Lowest level of an undecomino with hard, attractive and free walls

· A · · ·
· B C D E
· F G H ·
I J K · ·

In the union of these 11 unit squares, a particle has the energy ∫|∇ψ|² + ∮αψ², so that ∂ψ/∂n + αψ = 0 on the boundary. Here α = 0 (free, or Neumann) along the bottom of IJK and the top of CDE; α = −0.5 along the right of K, the right of H and the right of E; and α = ∞ (hard, ψ = 0) on every other wall. Bound the lowest eigenvalue λ, in the continuum, and decide its sign. Which shared edges matter most to the lower bound?

Bounds are rounded outwards (lower ones down, upper ones up). Gaps and losses come from the printed numbers.

Along a straight run of squares, the energy per unit probability is at least the lowest level of an interval with the same length and end coefficients.

direction | runs | length | α at the ends | level ≥
along x | A | 1 | ∞, ∞ | 9.869
along x | BCDE | 4 | −0.5, ∞ | −0.230
along x | FGH, IJK | 3 | −0.5, ∞ | −0.185
along y | ABFJ | 4 | 0, ∞ | 0.154
along y | CGK | 3 | 0, 0 | 0
along y | DH | 2 | 0, ∞ | 0.616
along y | E, I | 1 | 0, ∞ | 2.467

No square's two runs are cheaper than C's, so slicing gives λ ≥ −0.23.

From above, try a piecewise bilinear ψ with these corner values:

 ·  0  0  ·  ·  ·
 ·  0  0  5  4  3
 ·  0  5  5  0  0
 0  0 10  0  0  ·
 0  7 12 20  ·  ·

Summed over A to K, ∫|∇ψ|² = (0 + 100 + 100 + 94 + 76 + 400 + 250 + 100 + 196 + 484 + 1056)/6 = 476 and ∫ψ² = (0 + 100 + 550 + 484 + 148 + 700 + 1000 + 100 + 196 + 2128 + 4416)/36 = 1637/6. The integral of ψ² is 409/3 where α = −0.5. So λ ≤ 2447/1637 ≤ 1.495.

Hersch's method gives each shared edge its own number p, and adds p∫ψ² over that edge to the energy on one side and −p∫ψ² on the other, which changes nothing in total. Each square then separates into intervals with these Robin coefficients at their ends (α at walls), and λ is at least the lowest square's level. The table gives each interval's two coefficients and its ground state, with rounded constants and coordinates measured within the square, and adds up the exact levels, each rounded down.

square | x ends: ground state | y ends: ground state | level ≥
A | (∞, ∞): sin(πx) | (−3, ∞): sinh(2.98(1−y)) | 9.869 − 8.909 = 0.960
B | (∞, −0.9): sin(0.542x) | (−0.6, 3): sin(0.574(1−y) + 0.19) | 0.294 + 0.330 = 0.624
C | (0.9, 0): cos(0.827(1−x)) | (−0.2, 0): cosh(0.463(1−y)) | 0.684 − 0.215 = 0.469
D | (0, 1.1): cos(0.890x) | (−0.2, 0): cosh(0.463(1−y)) | 0.792 − 0.215 = 0.577
E | (−1.1, −0.5): cosh(1.41(1−x) − 0.37) | (∞, 0): sin(πy/2) | −1.995 + 2.467 = 0.472
F | (∞, −0.7): sin(0.921x) | (−0.6, 0.6): exp(−0.6y) | 0.847 − 0.360 = 0.487
G | (0.7, 1.2): cos(1.26x − 0.51) | (−0.9, 0.2): cosh(1.06(1−y) + 0.19) | 1.599 − 1.125 = 0.474
H | (−1.2, −0.5): cosh(1.48(1−x) − 0.35) | (∞, 0.2): sin(1.69y) | −2.192 + 2.851 = 0.659
I | (∞, −1.5): sinh(1.29x) | (0, ∞): cos(πy/2) | −1.659 + 2.467 = 0.808
J | (1.5, −0.6): 1 + 1.50x | (0, 0.6): cos(0.705y) | 0.497
K | (0.6, −0.5): sinh(0.440x + 0.94) | (0, 0.9): cos(0.827y) | −0.194 + 0.684 = 0.490

Hence λ ≥ 0.469, set by C. Subdividing tightens this. Each row below uses the optimal p on its grid for the lower bound, and Rayleigh–Ritz with piecewise biquadratic functions for the upper one. The best trial state's kinetic energy is 1.17. Graded parts grow as 1:3:5:… from both ends.

parts per side | numbers p | functions | lower | upper | gap/kinetic energy | time
1 | 13 | 42 | 0.505 | 0.998 | 42% | 10 ms
2 equal | 70 | 174 | 0.591 | 0.922 | 28% | 20 ms
4 graded | 316 | 702 | 0.698 | 0.851 | 13% | 40 ms
8 graded | 1336 | 2814 | 0.757 | 0.823 | 5.6% | 0.2 s
16 graded | 5488 | 11262 | 0.784 | 0.812 | 2.4% | 0.8 s

The attraction is too weak to pull λ below zero, which the printed certificate is the first to prove.

The undivided squares give 0.5054 with optimal p. Here one edge at a time is held at p = 0, a plain Neumann cut, and the others are re-optimized.

edge | size of its best p | λ ≥ | loss
G–K | 0.90 | 0.0458 | 0.4596
J–K | 0.63 | 0.2967 | 0.2087
G–H | 1.28 | 0.3481 | 0.1573
I–J | 1.58 | 0.3619 | 0.1435
D–E | 1.08 | 0.4241 | 0.0813
F–G | 0.65 | 0.4372 | 0.0682
B–C | 0.97 | 0.4474 | 0.0580
F–J | 0.65 | 0.4573 | 0.0481
A–B | 3.07 | 0.4874 | 0.0180
B–F | 0.57 | 0.4964 | 0.0090
C–G | 0.25 | 0.4983 | 0.0071
D–H | 0.20 | 0.4995 | 0.0059
C–D | 0.05 | 0.5050 | 0.0004

The largest p, 3.07 at A–B, isn't the most needed: its two squares hold 1.3% of the best trial state, and those of G–K hold 62%.